Cutting a 12-site piece of the triangular lattice into fragments: lower bounds in the Hubbard model

The sites, with one orbital each, lie on a triangular grid:

   1
 2   3   4       5   6
       7   8   9      10
                11  12

The 15 nearest-neighbour bonds are 1–2–3–4, 5–6, 7–8–9, 11–12, 1–3, 3–7, 4–7, 4–8, 5–9, 6–10, 9–11 and 10–12. The Hamiltonian is H = −t Σ hᵢⱼ + U Σ nᵢ↑nᵢ↓, where hᵢⱼ = Σσ (c†ᵢσ cⱼσ + h.c.) hops along a bond. Here t = 1 and U = 8, so energies are in units of t.

We bound E₀, the lowest energy of this finite lattice model with six electrons, using interacting pieces of at most six sites.

Bounds are rounded outwards (lower ones down, upper ones up, after a tiny safety margin that can shift even round values), unless marked “about”. Gaps and percentages come from the printed numbers.

From above, the best determinant found, with Sᶻ = 1, gives −9.085 and a Lanczos vector of spin 0 over 48,400 determinants gives E₀ ≤ −10.324, with a hopping energy of −11.4. For a lower bound, put xᵢ = nᵢ − 1 and qᵢ = xᵢ²/2. Since Σxᵢ = −6, the on-site terms equal 8Σqᵢ − 24, and any multiple μ(Σxᵢ + 6) can be subtracted. If H is cut into pieces, E₀ is at least the sum of their lowest eigenvalues, each taken over all electron numbers N and spins S (Anderson's bound).

Start with the bonds. Each term is shared equally among those of the 15 pieces that contain it. Here μ = −4.8, which leaves a constant of 4.8. Like pieces share a row.

piece | how many | N, S | energy ≥
−h₁₂ + 4(q₁ + q₂) + 2.4(x₁ + x₂) | 5 | 1, 1/2 | −1.401
−h₁₃ + 4q₁ + 2q₃ + 2.4x₁ + 1.2x₃ | 2 | 1, 1/2 | −1.305
−h₃₄ + 2q₃ + (8/3)q₄ + 1.2x₃ + 1.6x₄ | 2 | 1, 1/2 | −1.234
−h₄₇ + (8/3)(q₄ + q₇) + 1.6(x₄ + x₇) | 4 | 1, 1/2 | −1.267
−h₅₉ + 4q₅ + (8/3)q₉ + 2.4x₅ + 1.6x₉ | 2 | 1, 1/2 | −1.336

So E₀ ≥ 4.8 − 5×1.401 − 2×1.305 − 2×1.234 − 4×1.267 − 2×1.336 = −15.023. The pieces' ground states disagree: ⟨q₁⟩ is 0.250 in {1, 2} but 0.275 in {1, 3} (the symmetry-averaged trial state has 0.245). Moving a little of a term to the piece where it contributes the higher energy raises the sum.

The next table tunes the shares, then adds a free-electron piece that spans the whole graph (its minimum is −Σ|one-electron levels|), and then lets overlapping pieces trade terms Sᵢ·Sⱼ, xᵢxⱼ and longer hops that cancel in the sum. Each entry has its own tuned μ. A piece that lies inside a larger one is dropped. A linking piece is a bond that those rings miss, with its neighbours if that makes at most six.

pieces | how many | sites in each | equal | tuned | free piece | trades | gap/hopping energy | seconds
bonds | 15 | 2 | −15.01 | −15.01 | −12.97 | −12.97 | 23% | 1.6
stars (a site and its neighbours) | 9 | 3–5 | −12.50 | −11.83 | −11.66 | −11.21 | 7.8% | 3.1
connected triples | 19 | 3 | −13.53 | −12.74 | −12.06 | −11.52 | 10% | 2.5
connected sets of four | 25 | 4 | −13.13 | −12.22 | −11.91 | −11.21 | 7.8% | 8.5
fused triangles (joined in pairs where they share a bond) with linking pieces | 9 | 3–6 | −12.60 | −11.91 | −11.71 | −11.42 | 9.6% | 7.4
bonds with all their neighbours | 9 | 4–6 | −11.89 | −11.18 | −11.17 | −10.96 | 5.6% | 11

For the bonds with all their neighbours, the three steps remove 45%, 1% and 13% of the equal shares' gap. The stars end above the fused triangles with linking pieces, although the latter have up to six sites. Without the free piece, the tuned bonds do worse than simply dropping U, which gives about −13.14.

Here is a whole certificate on the bonds with all their neighbours, with the shares from the column “tuned” rounded. Here μ = −4.6, which leaves a constant of 3.6. One piece is left with no terms. Copies are images under the symmetries of H. A piece's slack is its mean in the symmetry-averaged trial state less its bound.

piece | copies | N, S | energy ≥ | slack
−(h₁₂ + h₁₃ + h₂₃ + h₃₄ + h₃₇) − 1.05h₄₇ − 0.55(h₄₈ + h₇₈) + 8(q₁ + q₂ + q₃) + 7.2(q₄ + q₇) + 2.5q₈ + 4.6(x₁ + x₂ + x₃) + 4.15(x₄ + x₇) + 1.45x₈ | 1 | 3, 1/2 | −6.746 | 0.125
0.05h₄₇ − 0.45(h₄₈ + h₅₉ + h₇₈ + h₉,₁₁) − 0.8h₈₉ + 0.8(q₄ + q₇) + 1.85(q₅ + q₁₁) + 4.9q₈ + 4.6q₉ + 0.45(x₄ + x₇) + x₅ + x₁₁ + 2.85x₈ + 2.6x₉ | 1 | 3, 1/2 | −2.302 | 0.156
−0.3h₅₆ − 0.4h₅₉ − 0.1h₈₉ − 0.15h₉,₁₁ + 2.95q₅ + 0.95q₆ + 0.3q₈ + 1.7q₉ + 0.5q₁₁ + 1.75x₅ + 0.55x₆ + 0.15x₈ + x₉ + 0.25x₁₁ | 2 | 2, 0 | −0.976 | 0.116
−0.05(h₅₆ + h₆,₁₀) + 0.25q₅ + 0.5q₆ + 0.2q₁₀ + 0.15x₅ + 0.3x₆ + 0.1x₁₀ | 2 | 2, 0 | −0.120 | 0.013
−0.65h₅₆ − 0.8h₆,₁₀ − 0.15h₁₀,₁₂ + 2.45q₅ + 6.4q₆ + 3.8q₁₀ + 0.15q₁₂ + 1.45x₅ + 3.65x₆ + 2.2x₁₀ + 0.1x₁₂ | 2 | 2, 0 | −1.784 | 0.172

So E₀ ≥ 3.6 − 6.746 − 2.302 − 2×0.976 − 2×0.120 − 2×1.784 = −11.208. The slacks of all copies add up to 0.883, which is this certificate's gap up to rounding, and 39% of that lies in the piece on {5, 6, 10, 12} and its image. The best entry in the table of all the cuts gives −10.96 ≤ E₀ ≤ −10.324.